How small can Ir¹⁴⁺ be?

The iridium ion Ir¹⁴⁺ has 63 electrons and a fixed nucleus, with H = Σᵢ(−½∇ᵢ² − 77/rᵢ) + W (continuum, nonrelativistic, atomic units), where W sums 1/rᵢⱼ over 1953 pairs. What do bounds on energies prove about ⟨Σrᵢ⟩, ⟨Σrᵢ²⟩ and ⟨Σ1/rᵢ²⟩ in an exact ground state, of energy E?

Bounds are rounded outwards (lower ones down, upper ones up), as are the two percentages that pin ⟨Σ1/rᵢ²⟩. The gap and percentages come from the printed numbers.

The Hartree–Fock determinant [Kr] 4d¹⁰ 4f¹⁴ 5s² 5p ²P° gives E ≤ −16743. So for an observable A and any number t, a lower bound L on H + tA gives, in the ground state, t⟨A⟩ ≥ L − E ≥ L + 16743. Smearing the 63 electrons to Gaussians of width s lowers their repulsion, and their difference from a screening charge (charges q shaped like exp(−r²/a²)) has a positive Coulomb energy. Dropping that square gives Onsager's inequality W ≥ Σᵢu(rᵢ) − D, with u(r) = maxₛ[Σq erf(r/√(a² + s²))/r − 1/(√(2π)s)] and D = ΣΣqq′/√(π(a² + a′²)). That leaves independent electrons, whose lowest levels we add up. At t = 0, (q, a) = (1.9, 0.02), (7, 0.06), (18, 0.16), (35.4, 0.44) gives D ≤ 5988.22 (the unrounded sum of self-energies near 72.0, 326, 808, 1136 and cross terms near 237, 239, 172, 832, 630, 1536). At a few radii, with one term for each Gaussian and the smeared electron's self-energy last, adding the terms as rounded:

r | best s | u(r) | screened charge 77 − ru
0.01 | 0.013 | 85 + 128 + 126 + 91 − 31 = 399 | 73.0
0.03 | 0.019 | 55 + 117 + 125 + 91 − 21 = 367 | 66.0
0.1 | 0.039 | 19.0 + 66.6 + 109.7 + 88.9 − 10.2 = 274.0 | 49.6
0.3 | 0.092 | 6.3 + 23.3 + 58.7 + 77.3 − 4.3 = 161.3 | 28.6
1 | 0.34 | 1.90 + 7.00 + 18.00 + 35.01 − 1.17 = 60.74 | 16.3
3 | 1.3 | 0.63 + 2.33 + 5.99 + 11.78 − 0.31 = 20.42 | 15.7

Lower bounds on the filled levels of −½∇² − 77/r + u are 1s² −2581.08, 2s² −441.46, 2p⁶ −425.95, 3s² −111.95, 3p⁶ −104.39, 3d¹⁰ −89.93, 4s² −32.37, 4p⁶ −29.06, 4d¹⁰ −22.85, 4f¹⁴ −14.45, 5s² −13.05, 5p −11.82, so E ≥ −11058.14 − 5988.22 ≥ −17047. That gap, 304 or 1.8% of the upper bound's size, gets divided by t, so t can't be small, while a large t distorts the atom.

The virial theorem puts the kinetic energy at T ≤ 17047. Hardy's inequality gives ⟨Σ1/rᵢ²⟩ ≤ 8T ≤ 136376. Filling oscillator shells, 2 × 1.5 + 6 × 2.5 + 12 × 3.5 + 20 × 4.5 + 23 × 5.5 = 276.5, gives ⟨Σrᵢ²⟩ ≥ 276.5²/2T ≥ 2.2. Filling hydrogenic ones gives ⟨Σ1/rᵢ⟩ ≤ 2√((2/2 + 8/8 + 18/18 + 32/32 + 3/50)T) ≤ 527, so ⟨Σrᵢ⟩ ≥ 63²/527 ≥ 7.5. Adding tA to the one-electron potential, and refitting the screening, gives, around the best t:

A | t | L | ⟨A⟩
Σ1/rᵢ² | −0.02 | −17730 | ≤ 49350
Σ1/rᵢ² | −0.05 | −19067 | ≤ 46480
Σ1/rᵢ² | −0.1 | −23458 | ≤ 67150
Σ1/rᵢ² | 0.03 | −16214 | ≥ 17633
Σ1/rᵢ² | 0.07 | −15337 | ≥ 20085
Σ1/rᵢ² | 0.15 | −14048 | ≥ 17966
Σrᵢ | 70 | −15691 | ≥ 15.0
Σrᵢ | 150 | −14329 | ≥ 16.0
Σrᵢ | 300 | −12052 | ≥ 15.6
Σrᵢ² | 100 | −16230 | ≥ 5.1
Σrᵢ² | 200 | −15628 | ≥ 5.5
Σrᵢ² | 500 | −14213 | ≥ 5.0

With the term 200r², (q, a) = (1.4, 0.018), (5.4, 0.049), (11.4, 0.12), (44.6, 0.29) gives D ≤ 7291.55 and, per electron, the lower bounds 1s² −2545.66, 2s² −407.03, 2p⁶ −391.29, 3s² −76.63, 3p⁶ −69.22, 3d¹⁰ −55.22, 4s² 16.95, 4p⁶ 20.00, 4d¹⁰ 25.22, 4f¹⁴ 30.57, 5g³ 68.12, so H + tA ≥ −8335.46 − 7291.55 ≥ −15628. Hence ⟨Σrᵢ²⟩ ≥ (−15628 + 16743)/200 ≥ 5.5. Compared with t = 0, this filling has 3 more in 5g, with 2 fewer in 5s and 1 fewer in 5p.

With the term 150r, (q, a) = (1.7, 0.019), (6.4, 0.055), (15.1, 0.14), (39.5, 0.31) gives D ≤ 7285.00 and, per electron, the lower bounds 1s² −2538.81, 2s² −394.30, 2p⁶ −379.73, 3s² −55.93, 3p⁶ −49.13, 3d¹⁰ −36.48, 4s² 40.97, 4p⁶ 43.93, 4d¹⁰ 49.08, 4f¹⁴ 54.84, 5s² 89.17, 5p 90.52, so H + tA ≥ −7043.10 − 7285.00 ≥ −14329. Hence ⟨Σrᵢ⟩ ≥ (−14329 + 16743)/150 ≥ 16.0.

The term −0.05/r² lowers the effective l of s states to √(¼ − 0.1) − ½ = −0.11. Then (q, a) = (1.9, 0.017), (6.5, 0.055), (17.8, 0.15), (36.2, 0.43) gives D ≤ 6151.02 and, per electron, the lower bounds 1s² −3358.78, 2s² −516.85, 2p⁶ −442.07, 3s² −127.60, 3p⁶ −107.02, 3d¹⁰ −90.23, 4s² −36.03, 4p⁶ −29.41, 4d¹⁰ −22.65, 4f¹⁴ −14.08, 5s² −13.88, 5p −11.87, so H + tA ≥ −12915.07 − 6151.02 ≥ −19067. Hence ⟨Σ1/rᵢ²⟩ ≤ (−19067 + 16743)/(−0.05) ≤ 46480.

For comparison, per electron in the determinant's (not canonical) orbitals:

subshell | ⟨1/r²⟩ | ⟨r⟩ | ⟨r²⟩
1s | 11718 | 0.0197 | 0.000517
2s | 1308 | 0.0828 | 0.00804
2p | 437 | 0.0700 | 0.00594
3s | 296 | 0.209 | 0.0499
3p | 98.9 | 0.200 | 0.0460
3d | 57.4 | 0.175 | 0.0356
4s | 73.8 | 0.462 | 0.240
4p | 24.3 | 0.467 | 0.248
4d | 13.1 | 0.477 | 0.262
4f | 7.24 | 0.499 | 0.296
5s | 17.5 | 0.981 | 1.07
5p | 5.73 | 1.03 | 1.17
sum over all 63 | 31000 | 22.5 | 12.8

So ⟨Σ1/rᵢ²⟩, of which 1s supplies 76%, is pinned between 64% and 150% of the determinant's value. The bound on ⟨Σrᵢ⟩ reaches 71% (from T alone, 33%), and that on ⟨Σrᵢ²⟩, of which 4f supplies 32%, reaches 43% (from T alone, 17%). Neither gets an upper bound, since for t < 0 the energy is unbounded below.